Glauber dynamics of a lattice gas on the three-leg tube

Every site of the three-leg tube (each site has 2 leg bonds and 2 rung bonds) has a particle (●) or none (○). A configuration's weight has a factor 0 per leg bond with both ends occupied, 1/3 per rung bond with both ends occupied and 2/3 per particle. At rate 1 each site is redrawn given the rest. Bound the generator's least nonzero decay rate Δ, for all large periodic systems whose length is a multiple of 6 cells.

All bounds and ranges are rounded outwards (lower limits down, upper ones up). The percentage width comes from the printed bounds.

Dobrushin's bound. A one-site difference between two coupled copies heals at rate 1. It spreads to a neighbour no faster than its influence, the total variation by which it changes that neighbour's law. So Δ ≥ 1 − Σ influence. Throughout, outside neighbours are treated as independent, even if shared or adjacent, which only adds cases. A site's law, as one neighbour (the partner) changes, with one row for each value of its odds:
other neighbours | odds ●:○ without the partner | P(●) if the partner is ●, ○ | influence
leg bond:
leg ●, rung ●● | 0:1 | 0, 0 | 0
leg ○, rung ●● | 2:27 | 0, 2/29 | 2/29
leg ○, rung ●○ | 2:9 | 0, 2/11 | 2/11
leg ○, rung ○○ | 2:3 | 0, 2/5 | 2/5
rung bond:
leg ●●, rung ● | 0:1 | 0, 0 | 0
leg ○○, rung ● | 2:9 | 2/29, 2/11 | 36/319
leg ○○, rung ○ | 2:3 | 2/11, 2/5 | 12/55
Here 1 − (2·2/5 + 2·12/55) is −13/55, so it fails.

Pairs. Minus the generator is a sum H of projectors hₓ = 1 − (conditional average over site x), which commute unless adjacent, so H² ≥ H + Σ{h,h′} over bonds. Also {h,h′} ≥ −c(h + h′), with c the two sites' maximal correlation given the rest. The largest distinct values:
bond | their odds without each other | joint weights | c²
leg | 2:3, 2:3 | [[0,2], [2,3]] | 4²/(2·5·2·5) = 4/25
rung | 2:3, 2:3 | [[4,18], [18,27]] | 216²/(22·45·22·45) = 144/3025
So the largest c on each bond equals the largest influence, and this gains nothing on Dobrushin.

Clusters. A semidefinite program shares the products in H² among the bonds and the connected sets of k sites, so that each set's Σb{h,h′} + Σah is ≥ 0 for every boundary. Then Δ ≥ 1 − Σa, summed over the sets that contain a site.
k | shapes | boundary cases | Δ ≥ (each a constant) | Δ ≥ (each a depends on the neighbours) | unknowns in the latter | seconds
2 | 2 | 14 | fails (≈ −0.24) | fails (≈ −0.023) | 7 | 0.01
3 | 3 | 82 | 0.134 | 0.204 | 33 | 0.06
4 | 7 | 430 | 0.198 | 0.253 | 96 | 0.6
Without the positive products of non-neighbours, k = 4 gives 0.137.

Upper bound. Δ ≤ ⟨H²⟩/⟨H⟩ for any test function. Take Σεₓuₓ, with u = 1, 0 on ●, ○ and ε having phases in multiples of π/3 whose differences have mean cosine −1 on leg bonds and −1/2 on rung bonds (averaging over the pattern's symmetric images gives every such bond that mean). With dₓ = hₓuₓ, the ratio is 1 + 2Σ_bonds Re(ε*ε′)⟨dd′⟩/Σ_sites |ε|²⟨d²⟩. Each average lies between its extremes over all boundary conditions of a surrounding patch:
patch | ⟨d²⟩ | ⟨dd′⟩ leg | ⟨dd′⟩ rung | Δ ≤
8 sites (0.02 s) | 0.082 to 0.227 | 0.0189 to 0.0686 | 0.0085 to 0.0459 | 0.797
10 sites (0.02 s) | 0.082 to 0.18 | 0.0189 to 0.055 | 0.0085 to 0.0347 | 0.743
14 sites (0.03 s) | 0.105 to 0.152 | 0.0189 to 0.033 | 0.0099 to 0.0183 | 0.687
20 sites (0.6 s) | 0.127 to 0.142 | 0.0278 to 0.033 | 0.0149 to 0.0176 | 0.504
Per cell, the last is 1 + (−6·0.0278 − 3·0.0149)/(3·0.142). So 0.253 ≤ Δ ≤ 0.504, a width of 50% of the upper bound.